Certifying the spin gap of an acyclic C₁₂H₁₄ non-Kekulé diradical in the Hubbard model

The molecule is C₁₂H₁₄, with the SMILES [CH2]C(=C)C=CC(C=C)=C([CH2])C=C. Its 12 carbons, numbered in that order, have one π orbital each, and the 11 bonds are 1–2–3, 4–5–6–7–8, 9–10, 11–12, 2–4, 6–9 and 9–11. The Hamiltonian is H = −t Σ hᵢⱼ + U Σ nᵢ↑nᵢ↓, where hᵢⱼ = Σσ (c†ᵢσ cⱼσ + h.c.) hops along a bond. Here t = 1 and U = 1.5, so energies are in units of t.

For 12 π electrons in this finite lattice model, E(S) is the lowest energy with total spin S. Which spin lies lowest, and by how much?

Bounds are rounded outwards (lower ones down, upper ones up). Gaps and ratios come from the rounded numbers.

The Hückel levels are ±2.1698, ±1.8067, ±1.3606, ±0.8720, ±0.6450 and 0 (twice), so 12 free electrons leave an open shell, with two in the two orbitals at 0. That level is spanned by |1⟩ − |3⟩ and |1⟩ − |4⟩ + |6⟩ − |8⟩ − |10⟩. Atoms 1, 3, 4, 6, 8, 10 and 11 form one sublattice, against five in the other, so Lieb's theorem gives S = 1, but not the size of the gap. The table has the first four of the seven possible spins.

S | multiplets | free electrons | E(S) ≤ (Lanczos vector)
0 | 226,512 | −13.71 | −9.968
1 | 382,239 | −13.71 | −10.067
2 | 196,625 | −12.42 | −9.147
3 | 44,044 | −10.67 | −7.879

The trial states suggest Δ = E(0) − E(1) ≈ 0.099, but a positive lower bound on Δ needs a lower bound on E(0) above −10.067. We minimize ⟨H⟩ over moments for which ⟨A†B⟩ is a positive semidefinite matrix, and verify the dual solution in interval arithmetic. The sector enters as ⟨A†Z⟩ = 0 for Z = Σnᵢ − 12 and the total Sᶻ − S and S⁺, which annihilate a multiplet's top state. Moments are averaged over particle–hole conjugation and the symmetry (1↔3). Rung 0 draws A and B from 1, cᵢσ, nᵢ, nᵢ↑nᵢ↓, cᵢ↑cᵢ↓ and the spins Sᵢ, and each later rung adds a family, all together with adjoints, spin-rotated images and i ↔ j.

rung | added | moments | seconds | E(0) ≥ | E(1) ≥ | Δ ≥ | Δ ≤
0 | – | 265 and 469 | 0.4 | −13.709 | −13.709 | −3.642 | 3.741
1 | nᵢ↓cᵢ↑ on the 12 atoms | 346 and 636 | 0.6 | −10.558 | −10.343 | −0.491 | 0.375
2 | Sᶻᵢcⱼ↑ + S⁻ᵢcⱼ↓ on the 11 bonds | 608 and 1195 | 2.2 | −10.254 | −10.175 | −0.187 | 0.207
3 | Sᶻᵢcₖ↑ + S⁻ᵢcₖ↓ on the 13 pairs i, k two bonds apart | 1118 and 2266 | 13 | −10.173 | −10.132 | −0.106 | 0.164
4 | nᵢcⱼ↑ on the 11 bonds | 1655 and 3411 | 31 | −10.164 | −10.122 | −0.097 | 0.154
5 | c†ᵢσ cⱼσ′ and cᵢσ cⱼσ′ on the 11 bonds | 1939 and 4056 | 46 | −10.157 | −10.120 | −0.090 | 0.152

No rung proves Δ > 0: the last leaves 0.189 between the bounds on E(0), which is 1.9 times the expected gap. The differences of each rung's two lower bounds, −0.215, −0.079, −0.041, −0.042 and −0.037 from rung 1 on, are only estimates, and rungs 1, 2, 3, 4 and 5 have the sign opposite to the trial states'.

Fixing Sᶻ = 0 alone could never prove this order, since the triplet has such a component too. At rung 2 the bound with no condition on the spin is −10.255, against −10.254 for S = 0.

Some uncertified moments at rung 5, beside the symmetry-averaged trial states', are:

moment | S = 0, optimum | S = 0, trial | S = 1, optimum | S = 1, trial
⟨Sᶻ₁⟩ | 0.000 | 0.000 | 0.313 | 0.315
⟨Sᶻ₂⟩ | 0.000 | 0.000 | −0.056 | −0.061
⟨Sᶻ₄⟩ | 0.000 | 0.000 | 0.139 | 0.150
⟨Sᶻ₅⟩ | 0.000 | 0.000 | −0.042 | −0.054
⟨Sᶻ₆⟩ | 0.000 | 0.000 | 0.122 | 0.136
⟨Sᶻ₇⟩ | 0.000 | 0.000 | −0.032 | −0.039
⟨Sᶻ₈⟩ | 0.000 | 0.000 | 0.127 | 0.138
⟨Sᶻ₉⟩ | 0.000 | 0.000 | −0.024 | −0.033
⟨h₁₂⟩ | 1.181 | 1.265 | 1.187 | 1.197
⟨h₂₄⟩ | 0.911 | 0.698 | 0.897 | 0.879
⟨h₄₅⟩ | 1.391 | 1.550 | 1.373 | 1.387
⟨h₅₆⟩ | 1.077 | 0.917 | 1.095 | 1.093
⟨h₆₇⟩ | 0.983 | 1.006 | 0.956 | 0.946
⟨h₆₉⟩ | 0.913 | 0.936 | 0.887 | 0.871
⟨h₇₈⟩ | 1.567 | 1.550 | 1.594 | 1.607
⟨h₉,₁₀⟩ | 1.423 | 1.410 | 1.438 | 1.473
electrons per orbital at −0.8720 | 1.934 | 1.928 | 1.930 | 1.935
electrons per orbital at −0.6450 | 1.914 | 1.912 | 1.898 | 1.915
electrons per orbital at 0.0000 | 1.000 | 1.000 | 1.000 | 1.000
electrons per orbital at 0.6450 | 0.086 | 0.088 | 0.102 | 0.085

For other values of U the first rungs give these lower bounds on Δ.

U | E(1) ≤ | E(0) ≤ | difference | rung 1 | rung 2 | rung 3
1 | −11.158 | −11.079 | 0.079 | −0.323 | −0.121 | −0.068
2 | −9.095 | −8.984 | 0.111 | −0.650 | −0.254 | −0.140
4 | −6.250 | −6.140 | 0.110 | −1.069 | −0.427 | −0.206
8 | −3.586 | −3.513 | 0.073 | −1.111 | −0.416 | −0.152
16 | −1.870 | −1.830 | 0.040 | −0.751 | −0.256 | −0.065